Weighted clusters for the spin-1/2 XXZ model in a field on a bond-depleted diamond lattice, J = (0.8, 0.2, 1), Δ = 0.5, h = 0.4

Spins 1/2 sit on an infinite diamond lattice with 1/4 of its bonds removed. Its 3D cell has four sites (A, B1, B2, C), and C(1,−1,−1) is C shifted by (1,−1,−1) cells. Each cell's six bonds form three symmetry classes:
class 1, J₁ = 0.8: A–B1, A–B2 (making three-site paths)
class 2, J₂ = 0.2: B1–C, B2–C(1,−1,−1) (making three-site paths)
class 3, J₃ = 1: A–B1(1,0,0), A–B2(0,1,0) (making three-site paths)
H = Σ J (SˣᵢSˣⱼ + SʸᵢSʸⱼ + Δ SᶻᵢSᶻⱼ) − h Σ Sᶻᵢ counts each bond once, with Δ = 0.5, h = 0.4 and ħ = 1. Bound the ground-state energy per site, e.

Bounds are rounded outwards (lower ones down, upper ones up), and the levels in the term-by-term sum down. Gaps and percentages come from the printed numbers.

Let t₁, t₂, t₃ be the means of ⟨SˣSˣ + SʸSʸ⟩ over each class, z₁, z₂, z₃ those of ⟨SᶻSᶻ⟩ over each class and m(A), m(B), m(C) those of ⟨Sᶻ⟩ over each letter's sites. Then e = 0.4 t₁ + 0.1 t₂ + 0.5 t₃ + 0.2 z₁ + 0.05 z₂ + 0.25 z₃ − 0.1 m(A) − 0.2 m(B) − 0.1 m(C). Let each bond take the field (1/9)|J| from an A site, 0.2 |J| from a B site and |J| from a C site. One bond splits by its total Sᶻ, with levels −0.1 ± √(0.4² + (8/225)²), −11/450, 101/450 in class 1; −0.025 ± √0.0164, −0.095, 0.145 in class 2; −0.125 ± √(0.5² + (2/45)²), −11/360, 101/360 in class 3. Term by term, e ≥ −(1/2) × 0.5016 − (1/2) × 0.1531 − (1/2) × 0.627 > −0.6409.

Any state bounds e from above. These repeat a unit along the given cell vectors, perhaps with commuting or disjoint gates on top, so that interval arithmetic can evaluate them on the infinite lattice.
optimized unit | repeated by | e ≤
four unentangled spins | (1,0,0) (0,1,0) (0,0,1) | −0.2973
four spins with 6 commuting gates exp(−iθSᶻSᶻ), one a bond, in local axes | (1,0,0) (0,1,0) (0,0,1) | −0.3513
one 16-site cluster | (1,0,1) (1,−1,−1) (0,2,0) | −0.3461
one 16-site cluster joined by three 4-site and one 3-site gate | (1,0,1) (1,0,−1) (0,2,0) | −0.3565

For Anderson's cluster bound, spread one cell's total couplings, 1.6 for t₁, 0.4 for t₂, 2 for t₃, 0.8 for z₁, 0.2 for z₂, 1 for z₃, −0.4 for m(A), −0.8 for m(B) and −0.4 for m(C), over the matching terms in a cluster, to make an operator W. Averaged over its symmetry copies, ⟨W⟩ = 4e in the ground state, so e ≥ λ/4 for its lowest eigenvalue λ. The weights can be tuned, and other terms added with weights that cancel over equivalent places, since neither changes that average. These are six of 50 clusters tried with tuned weights, each the best trade-off of bound and simplicity in its size range, except V, picked as a weaker contrast:
I, B1 with its three neighbours and two further sites: B1, A(−1,0,0), A, C, B1(−1,0,0), B2(−1,1,0)
II, a class-3 bond with its five neighbours and one further site: A, B1(1,0,0), A(1,0,0), B1, B2, B2(0,1,0), C(1,0,0), A(0,−1,0)
III, a class-3 bond with its five neighbours and three further sites: A, B1(1,0,0), A(1,0,0), B1, B2, B2(0,1,0), C(1,0,0), A(0,−1,0), A(0,1,0), C(1,0,−1)
IV, A with its four neighbours and six further sites: A, B1, B2, B1(1,0,0), B2(0,1,0), A(−1,0,0), A(0,−1,0), A(1,0,0), A(0,1,0), C(1,0,0), C(1,0,−1)
V, an octagon with four of its twelve neighbours: A, B1, A(−1,0,0), B2(−1,0,0), A(−1,−1,0), B1(0,−1,0), A(0,−1,0), B2, C(0,−1,0), C(0,−1,−1), B1(−1,0,0), B2(0,−1,0)
VI, A with its four neighbours and nine further sites: A, B1, B2, A(−1,0,0), A(0,−1,0), B1(0,−1,0), B2(−1,0,0), A(−1,−1,0), B1(1,0,0), B2(0,1,0), A(1,0,0), A(0,1,0), C(1,0,0), C(1,0,−1)

The table has certified lower bounds on e, with the number of free weights in brackets. The gap is from a row's best bound to the best trial state's energy, relative to that energy's magnitude, 0.3565.
cluster | sites | bonds by class | equal weights | tuned weights | added pair terms | added three-site terms | gap | seconds
I | 6 | 2+1+2 | −0.4365 | −0.4072 (7) | none free | −0.4071 (8) | 14% | 0.3
II | 8 | 3+1+3 | −0.4297 | −0.3786 (13) | −0.3777 (19) | −0.3775 (41) | 5.9% | 0.9
III | 10 | 4+2+3 | −0.4204 | −0.3753 (19) | −0.3740 (45) | not run | 4.9% | 2
IV | 11 | 4+2+4 | −0.4216 | −0.3734 (7) | −0.3732 (11) | −0.3732 (15) | 4.7% | 2
V | 12 | 6+2+4 | −0.4140 | −0.3964 (10) | −0.3952 (16) | −0.3945 (32) | 11% | 4
VI | 14 | 6+2+6 | −0.4084 | −0.3726 (13) | −0.3687 (31) | not run | 3.4% | 28
On VI, tuned weights close 69% of the gap from −0.4084 and added pair terms 7.5%. The 11 sites of IV beat the 12 of V by 0.0213.

Number the sites of IV from 1 to 11. Each row's terms share its weight evenly.
for | terms | equal weight | mean in a ground state of that W | tuned weight
t₁ | 1–2, 1–3 | 0.8 | −0.170 | 1.45
t₁ | 4–8, 5–9 | 0.8 | −0.378 | 0.15
t₂ | 4–10, 5–11 | 0.4 | −0.113 | 0.4
t₃ | 1–4, 1–5 | 1 | −0.269 | 1.9
t₃ | 2–6, 3–7 | 1 | −0.453 | 0.1
z₁ | 1–2, 1–3 | 0.4 | −0.039 | 0.49
z₁ | 4–8, 5–9 | 0.4 | −0.144 | 0.31
z₂ | 4–10, 5–11 | 0.2 | −0.002 | 0.2
z₃ | 1–4, 1–5 | 0.5 | −0.087 | 0.66
z₃ | 2–6, 3–7 | 0.5 | −0.211 | 0.34
m(A) | 1 | −0.08 | 0.077 | −0.23
m(A) | 6, 7 | −0.16 | −0.026 | −0.09
m(A) | 8, 9 | −0.16 | 0.162 | −0.08
m(B) | 2, 3 | −0.4 | 0.082 | −0.27
m(B) | 4, 5 | −0.4 | 0.023 | −0.53
m(C) | 10, 11 | −0.4 | 0.471 | −0.4
Equal weights let t₃ be −0.453 on 2–6 but −0.269 on the equivalent 1–4. Tuning gives these two terms the weights 0.050 and 0.95, and both means become −0.295 in a mixture of the tuned W's lowest states. For total Sᶻ = −1/2, 1/2, 3/2, 5/2, 7/2, W's lowest levels are −1.4163, −1.4847, −1.4933, −1.4926, −1.4699, and no other sector goes below the least of them. With these rounded weights, interval Cholesky factorization proves W ≥ −1.4933, so e ≥ −0.3734.

The best lower bound is the table's entry for VI with added pair terms, whose certificate isn't printed. So −0.3687 ≤ e ≤ −0.3565, which is 0.0592 to 0.0714 below the unentangled state's −0.2973. Diagonalizing 16 sites with periods (1,0,1) (1,0,−1) (0,2,0) gives an uncertified −0.3667.
uncertified mean | optimum of cluster VI | best trial state | difference × coefficient in e
t₁ | −0.2489 | −0.2340 | 0.0060
t₂ | −0.1013 | −0.0868 | 0.0015
t₃ | −0.2896 | −0.2849 | 0.0024
z₁ | −0.0672 | −0.0636 | 0.0007
z₂ | 0.0850 | 0.0873 | 0.0001
z₃ | −0.0906 | −0.0902 | 0.0001
m(A) | −0.0422 | −0.0481 | 0.0006
m(B) | 0.2068 | 0.2005 | 0.0013
m(C) | 0.4522 | 0.4561 | −0.0004
The last column adds up to 0.0123, which differs from cluster VI's gap of 0.0122 owing to rounding.

Retuning cluster IV, without added terms, at other values of h gives these bounds, beside some of its uncertified means:
h | e ≥ | m(A) | m(B) | m(C)
0 | −0.3263 | 0.00 | 0.00 | 0.00
0.2 | −0.3395 | −0.005 | 0.08 | 0.34
0.6 | −0.4183 | −0.06 | 0.27 | 0.48
0.8 | −0.4681 | −0.04 | 0.29 | 0.49
1.2 | −0.5797 | 0.04 | 0.33 | 0.50
Used as a trial state at another h, the original ground state has energy e + (−0.25 m(A) − 0.5 m(B) − 0.25 m(C))(h − 0.4), which can't be below that row's bound. Since e ≤ −0.3565, h = 0.8 gives 0.25 m(A) + 0.5 m(B) + 0.25 m(C) ≤ (−0.4681 + 0.3565)/(−0.4) ≤ 0.279 and h = 0.2 gives 0.25 m(A) + 0.5 m(B) + 0.25 m(C) ≥ (−0.3395 + 0.3565)/0.2 ≥ 0.085.